Hydrogen in a hard sphere with a transverse electric field and a magnetic field

In atomic units and without spin, H = ½(p + A)² − 1/r + 10x, with A = 5(−y, x, 0), in the continuum ball r < 1, with ψ = 0 at its wall. Enclose E, the lowest level with even parity in z. Levels are counted within that sector.

Bounds are rounded outwards (lower ones and floors down, upper ones up). Gaps come from the printed numbers.

Split off U = 10x + 12.5(x² + y²), which is at least −10 in the ball. The rest, including 5L_z, separates, and local energies bound its first levels:
level | orbital (m) | at least | with U = −10
1 | 1s | 2.37 | −7.63
2 | 2p (−1) | 3.22 | −6.78
3 | 3d (−2) | 4.96 | −5.04
4 | 4f (−3) | 7.89 | −2.11
5 | 5g (−4) | 12.03 | 2.03
6 | 2p (1) | 13.22 | 3.22
7 | 3d (0) | 14.96 | 4.96
8 | 2s | 16.57 | 6.57
9 | 6h (−5) | 17.37 | 7.37
10 | 4f (−1) | 17.89 | 7.89
11 | 5g (−2) | 22.03 | 12.03

Try f = (1 − r)Y(0, 0), where Y(ℓ, m) are normalized spherical harmonics with Condon–Shortley signs.
  xY(0, 0) = r[−(√6/6)Y(1, 1) + (√6/6)Y(1, −1)], and ⟨r⟩ = 1/2.
  (x² + y²)Y(0, 0) = r²[(2/3)Y(0, 0) − (2√5/15)Y(2, 0)], and ⟨r²⟩ = 2/7.
With ⟨½p²⟩ = 5 and ⟨1/r⟩ = 5/2, E ≤ 5 − 2.5 + 50/21 ≤ 4.89, and the variance is 22.29. Temple's bound E ≥ ⟨H⟩ − variance/(ρ − ⟨H⟩) needs a floor ρ under level 2 but above ⟨H⟩, and −6.78 is too low.

To raise it, replace U by sU − 10(1 − s), so that every level rises with s. A floor ρ for one level then stays valid at larger s. There, each negative root of (H − ρ)v = μ(H − ρ)²v in a basis gives a floor ρ + 1/μ for one of the levels below (Lehmann). With 455 polynomials, and each s chosen beforehand from their Ritz values:
s | floor used | new floors, from level 1 | seconds, given the matrices
0.25 | 12.03 for level 11 | −4.83, −3.43, −1.36, 1.75, 6.02, 6.52, 8.00, 9.79, 11.16, 11.48 | 0.07
0.3 | 11.16 for level 9 | −4.31, −2.78, −0.63, 2.52, 6.82, 7.16, 8.58, 10.45 | 0.06
0.4 | 10.45 for level 8 | −3.27, −1.51, 0.82, 4.06, 8.41, 8.42, 9.72 | 0.07
0.45 | 9.72 for level 7 | −2.76, −0.88, 1.53, 4.83, 9.03, 9.22 | 0.06
0.7 | 9.03 for level 5 | −0.25, 2.16, 5.05, 8.64 | 0.07
0.9 | 8.64 for level 4 | 1.71, 4.50, 7.77 | 0.07
1 | 7.77 for level 3 | 2.68, 5.66 | 0.07
With ρ = 5.66 as the floor for level 2, the single function f gives E ≥ 4.881 − 22.29/0.779 ≥ −24. Three orthogonal functions, each normalized, do better:
function | row of H | row of H² | coefficient
(1 − r)Y(0, 0) | 4.881, −2.182, 2.182 | 46.11, −55.83, 34.01 | 5
r(1 − r)Y(1, 1) | −2.182, 17.917, 0 | −55.83, 389.56, −8.33 | 1
r(1 − r)Y(1, −1) | 2.182, 0, 7.917 | 34.01, −8.33, 131.23 | −2
That mixture has ⟨H⟩ ≈ 106.15/30 ≈ 3.5383, ⟨H²⟩ ≈ 862.05/30 ≈ 28.735 and variance 16.215, so −4.2 ≤ E ≤ 3.6.

Lehmann's lower bound is Temple's for the best mixture. Here it and Ritz's upper bound use polynomials in r, x, y and z that vanish at the wall, and Δ ≈ 2.97 is the distance to level 2.
degree | functions | Lehmann from 5.66 | Ritz | gap/Δ | seconds, given the matrices
1 | 1 | −24 | 5 | 9.8 | 0.003
2 | 4 | 0.4 | 3.3 | 0.98 | 0.003
3 | 10 | 2.30 | 2.85 | 0.19 | 0.003
4 | 20 | 2.57 | 2.72 | 0.051 | 0.003
5 | 35 | 2.680 | 2.693 | 0.0044 | 0.004
7 | 84 | 2.68880 | 2.68905 | 8.4e-5 | 0.007
9 | 165 | 2.6890207 | 2.6890258 | 1.7e-6 | 0.02
11 | 286 | 2.689025692 | 2.689025707 | 5.1e-9 | 0.05
The first floor, −6.78, is below E itself.

The best function has ⟨x⟩ ≈ −0.291 (f has 0) and ⟨x² + y²⟩ ≈ 0.207 (f has 0.190), and its largest weights are 0.6149 on Y(0, 0), 0.3056 on Y(1, −1), 0.0597 on Y(2, −2), 0.0130 on Y(1, 1) and 0.0055 on Y(3, −3) (uncertified).

Scaling the applied fields:
factor | steps in s | level 2's floor before | after | lower | upper
0.1 | 1 | 6.72 | 7.44 | 2.3806 | 2.3807
0.3 | 2 | 3.72 | 6.98 | 2.4304 | 2.4305
0.7 | 4 | −2.28 | 6.03 | 2.6026 | 2.6027
1 | 7 | −6.78 | 5.66 | 2.6890 | 2.6891
At factor 1.3 no bound was found.